From DQG towards DQG+T1+T2, one inequality at a time: fluoramine (H₂NF), (6e, 6o)

The model geometry is Cs, with these bond lengths in Å: N–F 1.40; each N–H 1.03. Angles: H1–N–H2 104°, H1–N–F 103°. H is the Coulomb Hamiltonian of 6 electrons in the 6 natural orbitals of a ¹A′ CASSCF/cc-pVDZ solution, with 6 inner orbitals (5 a′, 1 a″) kept full. This finite model is defined by its integrals in double precision, and its lower bounds say nothing about the continuum.

Orbitals (Cs labels; main atomic weights):
1 (a′): σ(N–H); N 2p 54%, H 1s 33%
2 (a″): σ(N–H); N 2p 60%, H 1s 39%
3 (a′): σ(N–F); F 2p 63%, N 2p 33%
4 (a′): σ*(N–F); N 2p 49%, F 2p 31%
5 (a″): σ*(N–H); H 1s 58%, N 2p 35%
6 (a′): σ*(N–H); H 1s 53%, N 2p 22%, non-valence 11%

The determinant Φ with occupations |222000⟩ lies at −154.9696 hartree. E is H's lowest singlet eigenvalue, in millihartree (mEh) from there, and −E will be called the correlation energy. Starting from the DQG lower bound, how much does each short violated inequality of type T1 or T2 buy?

Energy bounds are rounded outwards (lower ones down, upper ones up). The gaps and percentages that follow come from the printed numbers.

⟨H⟩ is linear in the one- and two-electron density matrices (the moments), so its minimum under conditions that every state obeys is a lower bound, here certified in interval arithmetic. The minimizing moments are called the optimum. With annihilators a, occupations n = a†a and their total N, ⟨B†B⟩ ≥ 0 for any linear combination B of monomials aa (D), a†a† (Q) or a†a (G). For aaa (T1) or a†aa (T2), the three-electron terms cancel in ⟨B†B + BB†⟩ ≥ 0. The moments are spin-invariant, and obey the sum rules ⟨X(N − 6)⟩ = ⟨XS_z⟩ = 0 for X = 1 or a†a.

Full CI (95 ¹A′ functions) gives a state Ψ with the leading weights |222000⟩ 0.955, |220200⟩ 0.020, |112011⟩ 0.0080, |202020⟩ 0.0052, |022002⟩ 0.0043, |211110⟩ 0.0016 and occupations 1.978, 1.976, 1.954, 0.047, 0.023, 0.023. Ψ proves E ≤ −90.4692 and is numerically exact, so a lower bound's gap to that is its own slack. DQG gives E ≥ −95.36, a gap of 5.4% of the correlation energy, and DQG+T1+T2 gives E ≥ −90.6115 (0.16%, in 0.6 s). Each step below finds a few monomials that expose a violation in the last optimum, imposes the condition on all their combinations (a small block of its matrix), and minimizes again. Progress is given as a share of the way from DQG to DQG+T1+T2. Moments are uncertified, and those of the DQG optimum include the occupations 1.975, 1.974, 1.952, 0.048, 0.026, 0.025.

Step 1. The optimum violates T2 on orbitals 1, 2 [σ(N–H)] and 5 [σ*(N–H)]. Take B₁ = a†₂↓a₅↑a₁↑ and B₂ = a†₁↓a₅↑a₂↑ (braces are anticommutators).
rounded mean of | Ψ | DQG
{B₁†, B₁} = n₁↑(1−n₂↓)n₅↑ + (1−n₁↑)n₂↓(1−n₅↑) = n₂↓ − n₁↑n₂↓ + n₁↑n₅↑ − n₂↓n₅↑ | 0.0115 | 0.0135
{B₂†, B₂} = (1−n₁↓)n₂↑n₅↑ + n₁↓(1−n₂↑)(1−n₅↑) | 0.0018 | 0.0003
{B₁†, B₂} = −[n₅↑ + (1−n₅↑)]a†₁↑a†₁↓a₂↓a₂↑ = −a†₁↑a†₁↓a₂↓a₂↑ | −0.0040 | −0.0049
In the last column the cross term's size exceeds the Cauchy–Schwarz limit √(0.0135×0.0003) = 0.0020. For B = B₁ + 2B₂, ⟨B†B + BB†⟩ = 0.0135 + 4×0.0003 − 4×0.0049 = −0.0049, against 0.0027 in Ψ. Then E ≥ −95.28, up by 0.08, and 1.7% of the way.

Step 2. The optimum violates T1 on orbitals 1 [σ(N–H)], 3 [σ(N–F)], 4 [σ*(N–F)] and 6 [σ*(N–H)]. Take B₁ = a₄↓a₄↑a₁↑ and B₂ = a₆↓a₄↑a₃↑.
rounded mean of | Ψ | after step 1
{B₁†, B₁} = n₁↑n₄↑n₄↓ + (1−n₁↑)(1−n₄↑)(1−n₄↓) = 1 − n₁↑ − n₄↑ − n₄↓ + n₁↑n₄↑ + n₁↑n₄↓ + n₄↑n₄↓ | 0.0296 | 0.0286
{B₂†, B₂} = n₃↑n₄↑n₆↓ + (1−n₃↑)(1−n₄↑)(1−n₆↓) | 0.0008 | −0.0001
{B₁†, B₂} = [n₄↑ + (1−n₄↑)]a†₁↑a†₄↓a₆↓a₃↑ = a†₁↑a†₄↓a₆↓a₃↑ | −0.0025 | −0.0053
The last column's −0.0001 for B₂ is already impossible, and the cross term makes it worse. For B = B₁ + 4B₂, ⟨B†B + BB†⟩ = 0.0286 − 16×0.0001 − 8×0.0053 = −0.0154, against 0.0224 in Ψ. Then E ≥ −95.21, up by 0.07, and 3.2% of the way.

Step 3. The optimum violates T1 on orbitals 2 [σ(N–H)] and 5, 6 [σ*(N–H)]. Take B₁ = a₆↓a₅↑a₂↑ and B₂ = a₆↑a₅↑a₂↓.
rounded mean of | Ψ | after step 2
{B₁†, B₁} = n₂↑n₅↑n₆↓ + (1−n₂↑)(1−n₅↑)(1−n₆↓) = 1 − n₂↑ − n₅↑ − n₆↓ + n₂↑n₅↑ + n₂↑n₆↓ + n₅↑n₆↓ | 0.0025 | 0.0014
{B₂†, B₂} = n₂↓n₅↑n₆↑ + (1−n₂↓)(1−n₅↑)(1−n₆↑) | 0.0018 | −0.0001
{B₁†, B₂} = [n₅↑ + (1−n₅↑)]a†₂↑a†₆↓a₆↑a₂↓ = a†₂↑a†₆↓a₆↑a₂↓ | 0.0013 | 0.0019
The last column's −0.0001 for B₂ is already impossible, and the cross term makes it worse. For B = B₁ − B₂, ⟨B†B + BB†⟩ = 0.0014 − 0.0001 − 2×0.0019 = −0.0025, against 0.0017 in Ψ. Then E ≥ −95.16, up by 0.05, and 4.2% of the way.

Step 4. The optimum violates T1 on orbitals 1 [σ(N–H)], 3 [σ(N–F)], 4 [σ*(N–F)] and 6 [σ*(N–H)]. Take B₁ = a₆↑a₃↓a₃↑ and B₂ = a₄↑a₃↓a₁↑.
rounded mean of | Ψ | after step 3
{B₁†, B₁} = n₃↑n₃↓n₆↑ + (1−n₃↑)(1−n₃↓)(1−n₆↑) = 1 − n₃↑ − n₃↓ − n₆↑ + n₃↑n₃↓ + n₃↑n₆↑ + n₃↓n₆↑ | 0.0303 | 0.0297
{B₂†, B₂} = n₁↑n₃↓n₄↑ + (1−n₁↑)(1−n₃↓)(1−n₄↑) | 0.0022 | 0.0012
{B₁†, B₂} = [n₃↓ + (1−n₃↓)]a†₃↑a†₆↑a₄↑a₁↑ = a†₃↑a†₆↑a₄↑a₁↑ | −0.0065 | −0.0081
In the last column the cross term's size exceeds the Cauchy–Schwarz limit √(0.0297×0.0012) = 0.0060. For B = B₁ + 3B₂, ⟨B†B + BB†⟩ = 0.0297 + 9×0.0012 − 6×0.0081 = −0.0081, against 0.0111 in Ψ. Then E ≥ −95.08, up by 0.08, and 5.9% of the way.

Step 5. The optimum violates T2 on orbitals 2 [σ(N–H)], 3 [σ(N–F)], 4 [σ*(N–F)] and 5 [σ*(N–H)]. Take B₁ = a†₄↓a₅↑a₃↑ and B₂ = a†₄↓a₄↑a₂↑.
rounded mean of | Ψ | after step 4
{B₁†, B₁} = n₃↑(1−n₄↓)n₅↑ + (1−n₃↑)n₄↓(1−n₅↑) = n₄↓ − n₃↑n₄↓ + n₃↑n₅↑ − n₄↓n₅↑ | 0.0307 | 0.0299
{B₂†, B₂} = n₂↑n₄↑(1−n₄↓) + (1−n₂↑)(1−n₄↑)n₄↓ | 0.0026 | 0.0014
{B₁†, B₂} = [(1−n₄↓) + n₄↓]a†₃↑a†₅↑a₄↑a₂↑ = a†₃↑a†₅↑a₄↑a₂↑ | 0.0067 | 0.0086
In the last column the cross term's size exceeds the Cauchy–Schwarz limit √(0.0299×0.0014) = 0.0065. For B = B₁ − 3B₂, ⟨B†B + BB†⟩ = 0.0299 + 9×0.0014 − 6×0.0086 = −0.0091, against 0.0139 in Ψ. Then E ≥ −94.98, up by 0.10, and 8.0% of the way.

Step 6. The optimum violates T2 on orbitals 1 [σ(N–H)], 3 [σ(N–F)], 4 [σ*(N–F)] and 6 [σ*(N–H)]. Take B₁ = a†₃↓a₃↑a₁↑ and B₂ = a†₆↓a₄↑a₃↑.
rounded mean of | Ψ | after step 5
{B₁†, B₁} = n₁↑n₃↑(1−n₃↓) + (1−n₁↑)(1−n₃↑)n₃↓ = n₃↓ + n₁↑n₃↑ − n₁↑n₃↓ − n₃↑n₃↓ | 0.0014 | 0.0008
{B₂†, B₂} = n₃↑n₄↑(1−n₆↓) + (1−n₃↑)(1−n₄↑)n₆↓ | 0.0009 | 0.0003
{B₁†, B₂} = −[n₃↑ + (1−n₃↑)]a†₁↑a†₆↓a₄↑a₃↓ = −a†₁↑a†₆↓a₄↑a₃↓ | −0.0003 | −0.0013
In the last column the cross term's size exceeds the Cauchy–Schwarz limit √(0.0008×0.0003) = 0.0005. For B = B₁ + B₂, ⟨B†B + BB†⟩ = 0.0008 + 0.0003 − 2×0.0013 = −0.0015, against 0.0017 in Ψ. Then E ≥ −94.96, up by 0.02, and 8.4% of the way.

Step 7. The optimum violates T1 on orbitals 1, 2 [σ(N–H)], 3 [σ(N–F)] and 5, 6 [σ*(N–H)]. Take B₁ = a₅↑a₃↑a₁↑ and B₂ = a₆↑a₂↑a₁↑.
rounded mean of | Ψ | after step 6
{B₁†, B₁} = n₁↑n₃↑n₅↑ + (1−n₁↑)(1−n₃↑)(1−n₅↑) = 1 − n₁↑ − n₃↑ − n₅↑ + n₁↑n₃↑ + n₁↑n₅↑ + n₃↑n₅↑ | 0.0091 | 0.0096
{B₂†, B₂} = n₁↑n₂↑n₆↑ + (1−n₁↑)(1−n₂↑)(1−n₆↑) | 0.0005 | −0.0001
{B₁†, B₂} = [n₁↑ + (1−n₁↑)]a†₃↑a†₅↑a₆↑a₂↑ = a†₃↑a†₅↑a₆↑a₂↑ | 0.0016 | 0.0021
The last column's −0.0001 for B₂ is already impossible, and the cross term makes it worse. For B = B₁ − 3B₂, ⟨B†B + BB†⟩ = 0.0096 − 9×0.0001 − 6×0.0021 = −0.0039, against 0.0040 in Ψ. Then E ≥ −94.92, up by 0.04, and 9.3% of the way.

Step 8. The optimum violates T2 on orbitals 1 [σ(N–H)], 3 [σ(N–F)], 4 [σ*(N–F)] and 6 [σ*(N–H)]. Take B₁ = a†₆↓a₄↑a₁↑ and B₂ = a†₄↓a₄↑a₃↑.
rounded mean of | Ψ | after step 7
{B₁†, B₁} = n₁↑n₄↑(1−n₆↓) + (1−n₁↑)(1−n₄↑)n₆↓ = n₆↓ + n₁↑n₄↑ − n₁↑n₆↓ − n₄↑n₆↓ | 0.0270 | 0.0269
{B₂†, B₂} = n₃↑n₄↑(1−n₄↓) + (1−n₃↑)(1−n₄↑)n₄↓ | 0.0010 | 0.0002
{B₁†, B₂} = −[n₄↑ + (1−n₄↑)]a†₁↑a†₄↓a₆↓a₃↑ = −a†₁↑a†₄↓a₆↓a₃↑ | 0.0025 | 0.0046
In the last column the cross term's size exceeds the Cauchy–Schwarz limit √(0.0269×0.0002) = 0.0023. For B = B₁ − 4B₂, ⟨B†B + BB†⟩ = 0.0269 + 16×0.0002 − 8×0.0046 = −0.0067, against 0.0230 in Ψ. Then E ≥ −94.86, up by 0.06, and 11% of the way.

Some later steps, taken in the same way:
step | type | the block's lowest eigenvalue | E ≥ | of the way | gap over −E
10 | T1 | −0.00075 | −94.79 | 12% | 4.8%
15 | T1 | −0.00063 | −94.53 | 17% | 4.5%
20 | T2 | −0.00051 | −94.13 | 26% | 4.0%
30 | T1 | −0.00028 | −93.94 | 30% | 3.8%
40 | T1 | −0.00059 | −93.54 | 38% | 3.4%

At step 10, withdrawing the block of step 1, 2, 3, 4, 5, 6, 7 or 8 would cost 0.07, 0.04, under 0.01, 0.02, 0.03, 0.03, 0.06 or 0.12 mEh. After step 40, the whole matrices still have an eigenvalue of −0.0017 in T1 and −0.0027 in T2.